A local average in the Blume–Capel model on the honeycomb lattice

The infinite honeycomb lattice has sites A and B in each cell (x,y). The bonds are A–B, A–B(−1,0), A–B(0,−1) and their translates, where a bare letter means cell 0. Each site has a spin σ = +1, 0 or −1. The Boltzmann weight has a factor (2/3)^(σᵢσⱼ) for each bond and (1/2)^(σᵢ²) for each site. Bound ⟨σᵢ²⟩ on site A, averaged over the lattice's symmetries, in any periodic Gibbs state.

Bounds are rounded outwards (lower ones down, upper ones up), and the gaps between them come from the printed numbers.

Averaging over lattice symmetries and reversing all spins keeps a state Gibbs. In a Gibbs state any finite set of free sites has Boltzmann probabilities given its boundary (the Dobrushin–Lanford–Ruelle equations), but the boundary's distribution is unknown. So any quantity's average lies between its least and greatest conditional mean, and terms that average to zero by symmetry may be added to it first. The tables give these conditional means, with one boundary state for each distinct row of means, and in each ⟨X⟩ is the wanted average.

Let site 0 = A be free, with the boundary 1 = B, 2 = B(−1,0), 3 = B(0,−1). Take X = σ₀² and Y = (σ₁² + σ₂² + σ₃²)/3. By symmetry ⟨X⟩ = ⟨Y⟩.
boundary | odds +:0:− | X | Y | X + (4/23)(X − Y)
+++ | 64:432:729 | 0.647 | 1 | 0.586
++0 | 16:72:81 | 97/169 | 2/3 | 0.558
++− | 4:12:9 | 13/25 | 1 | 0.437
+00 | 4:12:9 | 13/25 | 1/3 | 0.552
+0− | 1:2:1 | 1/2 | 2/3 | 0.471
000 | 1:2:1 | 1/2 | 0 | 27/46
X is least at +0− and 000, so ⟨X⟩ ≥ 1/2. X + (4/23)(X − Y) is greatest at 000, so ⟨X⟩ ≤ 27/46.

Let sites 0 = B(−1,0) and 1 = A be free, with the boundary 2 = A(−1,0), 3 = A(−1,1), 4 = B, 5 = B(0,−1). Take X = (σ₀² + σ₁²)/2, Y = σ₀σ₁ and V = (σ₀σ₂ + σ₀σ₃ + σ₁σ₄ + σ₁σ₅)/4. By symmetry ⟨Y⟩ = ⟨V⟩.
boundary | X | Y | V | X − (3/28)(Y − V) | X − (28/83)(Y − V)
++++ | 0.559 | 0.024 | −0.322 | 0.522 | 0.442
+++0 | 311/572 | −5/121 | −30/143 | 0.526 | 0.487
+++− | 0.5478 | −0.1168 | −0.1956 | 0.539 | 0.521
++0− | 0.5714 | −45/229 | −0.2817 | 0.562 | 0.543
++−− | 0.6088 | −0.2732 | −0.4545 | 0.589 | 0.5476
+0+0 | 493/943 | −65/943 | −0.082 | 0.5214 | 0.518
+0+− | 319/613 | −65/613 | −0.051 | 0.526 | 0.539
+00− | 233/433 | −65/433 | −0.12125 | 0.541 | 0.54784
+−+− | 25/49 | −5/49 | 0 | 715/1372 | 0.545
X − (3/28)(Y − V) is least at +−+−, so ⟨X⟩ ≥ 715/1372. X − (28/83)(Y − V) is greatest at +00−, so ⟨X⟩ ≤ 0.5479.

Let sites 0 = B(0,−1), 1 = A(1,−1) and 2 = A be free, with the boundary 3 = A(0,−1), 4 = B(1,−1), 5 = B(1,−2), 6 = B, 7 = B(−1,0). Take X = σ₀², Y = (σ₀σ₁ + σ₀σ₂)/2, V = σ₀σ₃ and W = (σ₀σ₃ + σ₁σ₄ + σ₁σ₅ + σ₂σ₆ + σ₂σ₇)/5. By symmetry ⟨Y⟩ = ⟨V⟩ and ⟨Y⟩ = ⟨W⟩.
boundary | X | Y | V | W | X − (1/15)(Y − V) + (1/34)(Y − W) | X − (3/25)(Y − V) − (2/21)(Y − W)
+++++ | 0.519 | −0.070 | −0.050 | −0.305 | 0.527 | 0.499
++++0 | 0.5222 | −0.0700 | −0.0886 | −0.1985 | 0.525 | 0.508
++++− | 0.527 | −0.074 | −0.130 | −0.168 | 0.526 | 0.511
+++0− | 0.532 | −0.082 | −0.170 | −0.219 | 0.530 | 0.508
+++−− | 0.5374 | −0.0921 | −0.2067 | −0.3434 | 0.537 | 0.500
++0+0 | 0.527 | −0.077 | −0.127 | −0.094 | 0.5242 | 0.519
++0+− | 493/925 | −0.088 | −31/185 | −0.066 | 0.527 | 0.526
++00− | 0.5395 | −0.1038 | −0.2075 | −61/509 | 0.533 | 0.526
++0−− | 0.54611 | −0.12113 | −0.24351 | −0.24616 | 0.542 | 0.520
++−+− | 0.5403 | −0.1081 | −0.2078 | −0.0416 | 0.532 | 0.535
++−0− | 233/425 | −0.1313 | −21/85 | −0.0981 | 0.540 | 0.538
++−−− | 0.556 | −0.156 | −0.282 | −0.227 | 0.550 | 0.534
+0−0− | 0.55737 | −0.16208 | −0.28542 | −0.15732 | 0.549 | 0.54302
+0−−− | 0.566 | −0.193 | −0.320 | −0.288 | 0.560 | 0.542
+−−−− | 0.576 | −0.230 | −0.353 | −0.421 | 0.573 | 0.543
0++++ | 0.529 | −0.149 | 0 | −0.324 | 0.544 | 0.530
0+++0 | 0.525 | −0.130 | 0 | −0.203 | 0.536 | 0.534
0+++− | 0.522 | −0.112 | 0 | −0.157 | 0.531 | 0.531
0++0− | 365/703 | −0.098 | 0 | −0.191 | 0.528 | 0.522
0++−− | 0.5174 | −0.0887 | 0 | −0.3022 | 0.530 | 0.508
0+0+0 | 0.523 | −0.116 | 0 | −0.085 | 0.530 | 0.540
0+0+− | 313/601 | −0.106 | 0 | −0.041 | 0.526 | 0.540
0+00− | 0.520 | −0.100 | 0 | −0.078 | 0.526 | 0.534
0+−+− | 0.5204 | −0.1041 | 0 | 0 | 0.5243 | 0.543
X − (1/15)(Y − V) + (1/34)(Y − W) is least at ++0+0, so ⟨X⟩ ≥ 0.5242. X − (3/25)(Y − V) − (2/21)(Y − W) is greatest at +0−0−, so ⟨X⟩ ≤ 0.5431.

Using every such identity gives a linear program for the boundary states' probabilities. Each row below adds one set of free sites, which replaces any that it contains. Gaps are relative to |⟨σᵢ²⟩ − 2/3|, the distance from random states, which is 0.134 at the last row's midpoint.
region added | unknowns | ⟨σᵢ²⟩ ≥ | ⟨σᵢ²⟩ ≤ | gap | time
each single site | 6 | 0.500 | 0.587 | 65% | 0.01 s
B(−1,0), A | 17 | 0.521 | 0.547 | 19% | 0.01 s
B(0,−1), A(1,−1), A | 70 | 0.5281 | 0.5374 | 6.9% | 0.05 s
A, B, A(1,0), A(0,1) | 76 | 0.5293 | 0.5374 | 6.0% | 0.07 s
B(0,−1), A(1,−1), A, B, A(1,0) | 281 | 0.5305 | 0.5350 | 3.4% | 2 s
B(0,−1), A(1,−1), B(1,−1), A, B, A(1,0) | 128 | 0.5305 | 0.5350 | 3.4% | 0.7 s

In row 3, the range is [0.5174, 0.5758] from one region and its own symmetries alone, [0.5228, 0.5466] with identities between single sites and [0.5280, 0.5374] with those between pairs. With the weight (2/3)^(σᵢσⱼ) changed to w^(σᵢσⱼ), row 3 gives [0.6433, 0.8782] at w = 1/3, [0.5712, 0.6450] at w = 1/2, [0.5090, 0.5100] at w = 4/5 and [0.5033, 0.5035] at w = 7/8.